An electron around a charged core in a spherical shell: local-energy bounds

In effective atomic units, H = −½∇² − 2/r acts in the 3D continuum region 0.5 < r < 2, with ψ = 0 on both walls. Bound E, the lowest level with ℓ = 0, from both sides. Levels are counted within that sector.

Bounds, including intermediate ones, are rounded outwards (lower ones down, upper ones up). Gaps and shortfalls come from the printed numbers.

Since −2/r ≥ −4, and the lowest level without it is at least 2.193, E ≥ −1.807. Removing the walls at r = 0.5 and 2 lowers every level, to the Coulomb level n = 1, so E ≥ −2²/(2·1²) = −2.000. A share 0.95 of the kinetic energy holds −2/r above its level n = 1, −2/0.95. The other 0.05 sees the empty cavity, whose lowest level exceeds 2.193, so E ≥ 0.05·2.193 − 2/0.95 ≥ −1.996.

Put r = 0.5 + 1.5x and write the radial function as f(x)/r. On 0 < x < 1,
  Hf = [−(2 + 6x)f″ − 36f]/(9 + 27x).
The boundary conditions are f(0) = 0 and f(1) = 0. If f > 0 inside, E lies between the extremes of the local energy e = Hf/f (Barta). For e to stay finite, f needs f″(0) = 0 and f″(1) = 0.

For f = a₀ + a₁x + a₂x² + a₃x³ + a₄x⁴ that means a₀ = 0, a₂ = 0, a₀ + a₁ + a₂ + a₃ + a₄ = 0 and a₂ + 3a₃ + 6a₄ = 0, so f = x − 2x³ + x⁴ = x(1 − x)(1 + x − x²). Then e = (−4 + 12x + 12x²)/(3 + 12x + 6x² − 9x³), which is least at x = 0 and greatest at x = 1, so −4/3 ≤ E ≤ 5/3.

Degree 6 allows:
  f = x(1 − x)(4 + 4x − 9x² + 5x³ − x⁴) = 4x − 13x³ + 14x⁴ − 6x⁵ + x⁶,
  f′ = 4 − 39x² + 56x³ − 30x⁴ + 6x⁵,
  f″ = −78x + 168x² − 120x³ + 30x⁴,
  (9 + 27x)·Hf = 12x + 132x² − 300x³ + 156x⁴ + 36x⁵ − 36x⁶,
  e = (4 + 48x − 52x² + 12x⁴)/(12 + 48x + 9x² − 66x³ + 42x⁴ − 9x⁵).
Expand both polynomials in x^j(1 − x)^(5 − j):
j | numerator | denominator | ratio
0 | 4 | 12 | 0.333
1 | 68 | 108 | 0.630
2 | 180 | 321 | 0.561
3 | 172 | 369 | 0.466
4 | 68 | 189 | 0.360
5 | 12 | 36 | 0.333
The denominators are positive, so f has no other zero and e is a weighted mean of the ratios. Rows 0 and 1 prove 0.333 ≤ E ≤ 0.630. Subdivision sharpens that to 0.333 ≤ E ≤ 0.541, with e least at x = 0.

Degree 9 does better:
  f = x(1 − x)(13 + 13x − 31x² + 28x³ − 26x⁴ + 21x⁵ − 10x⁶ + 2x⁷) = 13x − 44x³ + 59x⁴ − 54x⁵ + 47x⁶ − 31x⁷ + 12x⁸ − 2x⁹,
  f′ = 13 − 132x² + 236x³ − 270x⁴ + 282x⁵ − 217x⁶ + 96x⁷ − 18x⁸,
  f″ = −264x + 708x² − 1080x³ + 1410x⁴ − 1302x⁵ + 672x⁶ − 144x⁷,
  (9 + 27x)·Hf = 60x + 168x² − 504x³ + 1536x⁴ − 3912x⁵ + 4776x⁶ − 2628x⁷ + 432x⁸ + 72x⁹,
  e = (20 + 76x − 92x² + 420x³ − 884x⁴ + 708x⁵ − 168x⁶ − 24x⁷)/(39 + 156x + 24x² − 195x³ + 174x⁴ − 171x⁵ + 159x⁶ − 84x⁷ + 18x⁸).
Expand both polynomials in x^j(1 − x)^(8 − j):
j | numerator | denominator | ratio
0 | 20 | 39 | 0.5128
1 | 236 | 468 | 0.5043
2 | 1000 | 2208 | 0.4529
3 | 2584 | 5409 | 0.4777
4 | 3896 | 7749 | 0.5028
5 | 3312 | 6699 | 0.4944
6 | 1628 | 3468 | 0.4694
7 | 468 | 990 | 0.4727
8 | 56 | 120 | 0.4667
Rows 2 and 0, rounded outwards, prove 0.4528 ≤ E ≤ 0.5129. Subdivision sharpens that to 0.4666 ≤ E ≤ 0.5129, with e least at x = 1.

The next level in the sector is Δ ≈ 6.50 higher. Polynomials fitted to flatten e about a numerical solution's energy, checked exactly, give:
degree | lower | upper | gap/Δ | seconds
6 | 0.40 | 0.55 | 0.023 | 0.007
8 | 0.475 | 0.491 | 0.0025 | 0.01
10 | 0.4823 | 0.4840 | 2.6e-4 | 0.02
12 | 0.48309 | 0.48326 | 2.6e-5 | 0.02
15 | 0.4831694 | 0.4831752 | 8.9e-7 | 0.02

At E ≈ 0.4832 the eigenfunction's series begins x − 3.36x³ + 4.5x⁴ − 4.71x⁵, and f/13 begins x − 3.38x³ + 4.54x⁴ − 4.15x⁵. The printed f of degree 9 has ⟨r⟩ ≈ 1.217, against 1.217 for the eigenfunction (both uncertified). Its bounds are 0.0071 Δ apart, while its mean energy is only 1.1e-7 Δ above E (from unrounded values). The comparison bounds fall short of the best upper bound by 0.35 Δ (potential's minimum), 0.38 Δ (free atom) and 0.38 Δ (shared kinetic energy).

Local-energy bounds on the lowest level at four values of ℓ:
ℓ | lower | upper
0 | 0.4831 | 0.4832
1 | 1.2598 | 1.2599
2 | 2.6959 | 2.6960
3 | 4.6281 | 4.6282
So E lies below every level of ℓ = 1, 2 and 3.